Five protons and seven neutrons in the 0f7/2 shell with a delta force: bounds on the lowest I = 2, T = 1 level

Five protons and seven neutrons occupy one j = 7/2 orbit, a finite basis of 16 states, as in the simplest model of ⁵²Mn on a ⁴⁰Ca core. In MeV,
H = −2 n₀ − 1.05 n₁ − 0.48 n₂ − 0.49 n₃ − 0.23 n₄ − 0.47 n₅ − 0.12 n₆ − 0.82 n₇,
where n_J counts the pairs of angular momentum J = 0, …, 7 (isospin 1 for even J, 0 for odd). The pair energies are those of an attractive contact force, scaled and rounded. Bound E, the lowest of the three levels with total spin I = 2 and isospin T = 1.

Bounds are rounded outwards (lower ones down, upper ones up), and the certificate's collected terms down. Gaps and percentages come from the printed numbers.

⟨H⟩ depends only on the mean n_J ≥ 0, so minimizing it under any conditions that every state obeys bounds E from below. There are 12·11/2 = 66 pairs, so E ≥ 66·(−2) = −132. Written as a sum over pairs, T² fixes Y = n₀ + n₂ + n₄ + n₆ at T(T + 1)/2 + 3·12·10/8 = 46. Likewise I² fixes X = 2 n₁ + 6 n₂ + 12 n₃ + 20 n₄ + 30 n₅ + 42 n₆ + 56 n₇ at I(I + 1) + 12·10·j(j + 1) = 6 + 1890 = 1896. These sum rules give −73.67, at n₀ = 578/21, n₆ = 388/21 and n₇ = 20.

The square of the rank-k multipole operator (k = 2, …, 7) can't be negative. Recoupled into pairs, it is G_k = 12 + 2 Σ R_k(J) n_J ≥ 0, with R_k(J) = −8(−1)^J{7/2 7/2 J; 7/2 7/2 k} (a 6j symbol). The isovector one (k ≥ 1) is G′_k = 36 + 2 (Σ_(J even) − 3 Σ_(J odd)) R_k(J) n_J ≥ 0. The four holes form pairs too. In a channel of w = 2J + 1 (singlet) or 3(2J + 1) (triplet) states, reordering the operators counts h_J = n_J + w(1 − 2·12/16) ≥ 0 of them, so n₀ ≥ 3/2, n₁ ≥ 3/2, n₂ ≥ 15/2, n₃ ≥ 7/2, n₄ ≥ 27/2, n₅ ≥ 11/2, n₆ ≥ 39/2 and n₇ ≥ 15/2. The SO(5) quasi-spin Casimir gives n₀ = [(12 − v)(10 − v)/4 + t(t + 1) − 2]/8 at seniority v and reduced isospin t. State counting allows (v, t) = (2, 1) and (4, 1), with n₀ = 5/2 and 3/2, so n₀ ≤ 5/2.

Of these 22 inequalities the minimum violates 14. Each step imposes the violated one that raises the bound most. Only the closest runners-up are named, and bounds come from the unrounded minima.
1. Imposing n₀ ≤ 5/2 gives E ≥ −37.13, at n₀ = 5/2, n₂ ≈ 29.19, n₆ = 515/36 and n₇ = 20. In its place, G₇ (which was −43) would give −50.78, G′₃ (which was −64) would give −51.38 and G₅ (which was −47) would give −52.66.
2. Imposing n₅ ≥ 11/2 gives E ≥ −33.78, at n₀ = 5/2, n₂ = 227/9, n₅ = 11/2, n₆ = 329/18 and n₇ = 29/2. In its place, n₃ ≥ 7/2 would give −34.44, G′₁ (which was −100) would give −34.87 and G₇ (which was −20) would give −35.00.
3. Imposing n₃ ≥ 7/2 gives E ≥ −31.08, at n₀ = 5/2, n₂ = 377/18, n₃ = 7/2, n₅ = 11/2, n₆ = 203/9 and n₇ = 11. In its place, G₇ (which was −16) would give −32.05.
4. Imposing n₄ ≥ 27/2 gives E ≥ −29.60, at n₀ = 5/2, n₂ = 457/36, n₃ = 7/2, n₄ = 27/2, n₅ = 11/2, n₆ = 623/36 and n₇ = 11. In its place, G′₃ (which was −16) would give −29.74.
5. G′₁ = 36 − (126 n₀ − 354 n₁ + 102 n₂ − 234 n₃ + 46 n₄ − 18 n₅ − 42 n₆ + 294 n₇)/63 is −24.6 there. Imposing G′₁ ≥ 0 gives E ≥ −29.04, at n₀ = 5/2, n₁ = 97/54, n₂ = 10, n₃ = 7/2, n₄ = 27/2, n₅ = 11/2, n₆ = 20 and n₇ = 497/54. In its place, G₇ (which was −5.2) would give −29.06.
Now all 22 hold. For a certificate, subtract the conditions with rounded multipliers, collect terms, and give all 66 pairs the lowest coefficient:
H ≥ H − 1.46 (5/2 − n₀) − 0.4607 h₅ − 0.5174 h₃ − 0.11 h₄ − 0.0226 G′₁ − 0.6994 (Y − 46) − 0.008565 (X − 1896)
≥ 49.7777 − 1.1942 n₀ − 1.1942 n₁ − 1.1942 n₂ − 1.1942 n₃ − 1.1942 n₄ − 1.1942 n₅ − 1.1942 n₆ − 1.1942 n₇
≥ 49.7777 − 66·1.1942 ≥ −29.04.
Leaving out one group at a time, the linear program falls to −30.35 without seniority, to −29.95 without the hole pairs and to −29.06 without the G′_k, and can spare the even-rank G_k or the odd-rank G_k.

Trial states in this sector bound E from above. One of greatest G₂, with n_J ≈ 2.05, 1.93, 9.25, 3.99, 14.16, 5.58, 20.53, 8.49, gives E ≤ −27.83. The best I = 2, T = 1 vector in 38 determinants (40 ms), with n_J ≈ 2.44, 1.66, 8.85, 3.94, 14.17, 6.18, 20.54, 8.23, gives E ≤ −28.16. The best vector's excess of 0.88 MeV over −29.04 comes from the certificate's terms (multiplier times value in the unrounded state), led by 0.4607·0.675 for h₅ (35%), 0.5174·0.438 for h₃ (26%), 0.0226·7.42 for G′₁ (19%), 1.46·0.0625 for (5/2 − n₀) (10%) and 0.11·0.675 for h₄ (8%). The other 2% is rounding.

For O of the form a†a†a† (T1) or a†a†a (T2), the three-body terms of O†O + OO† ≥ 0 cancel, which leaves 37 matrix conditions on the n_J, of size ≤ 8. Step 5 violates six, above all T2 at rank 7/2 and isospin 1/2. That one implies −96 n₀ + 240 n₁ − 60 n₂ + 116 n₃ − 9 n₄ + 15 n₅ + 27 n₆ − 58 n₇ ≥ 0, where step 5 has −36, and this cut alone gives −29.02. With all 37, a minimum (uncertified) has n_J ≈ 2.50, 2.03, 9.60, 3.50, 13.59, 5.50, 20.31, 8.97.
conditions | E ≥ | gap | time
sum rules | −73.67 | 2827% | <1 ms
linear program | −29.04 | 55% | 3 ms
+ T1 | −29.04 | 55% | 30 ms
+ T2 | −28.96 | 50% | 70 ms
Gaps to the upper bound are shares of the 1.61 MeV of binding below −26.55, the mean energy of all T = 1 states. So −28.96 ≤ E ≤ −28.16 MeV, with the lower bound from the T2 row, whose own certificate isn't printed.

Nearby spins have these numbers of levels, two lower bounds and upper bound.
I | levels | linear program | + T1, T2 | E ≤
1 | 3 | −28.71 | −28.63 | −27.87
2 | 3 | −29.04 | −28.96 | −28.16
3 | 5 | −28.63 | −28.56 | −27.71
4 | 4 | −28.92 | −28.84 | −28.14
5 | 5 | −28.47 | −28.41 | −27.67
6 | 4 | −28.73 | −28.65 | −28.19
7 | 4 | −28.25 | −28.18 | −27.73
8 | 2 | −27.01 | −26.96 | −26.47
The lowest T = 1 level lies at or below −28.19. Run on all 11 possible spins, listed or not, the linear program leaves I ≤ 7 for it, the least bound among the rest being −27.01 at I = 8. Adding T1 and T2 leaves I ≤ 6, the least bound among the rest being −28.18 at I = 7.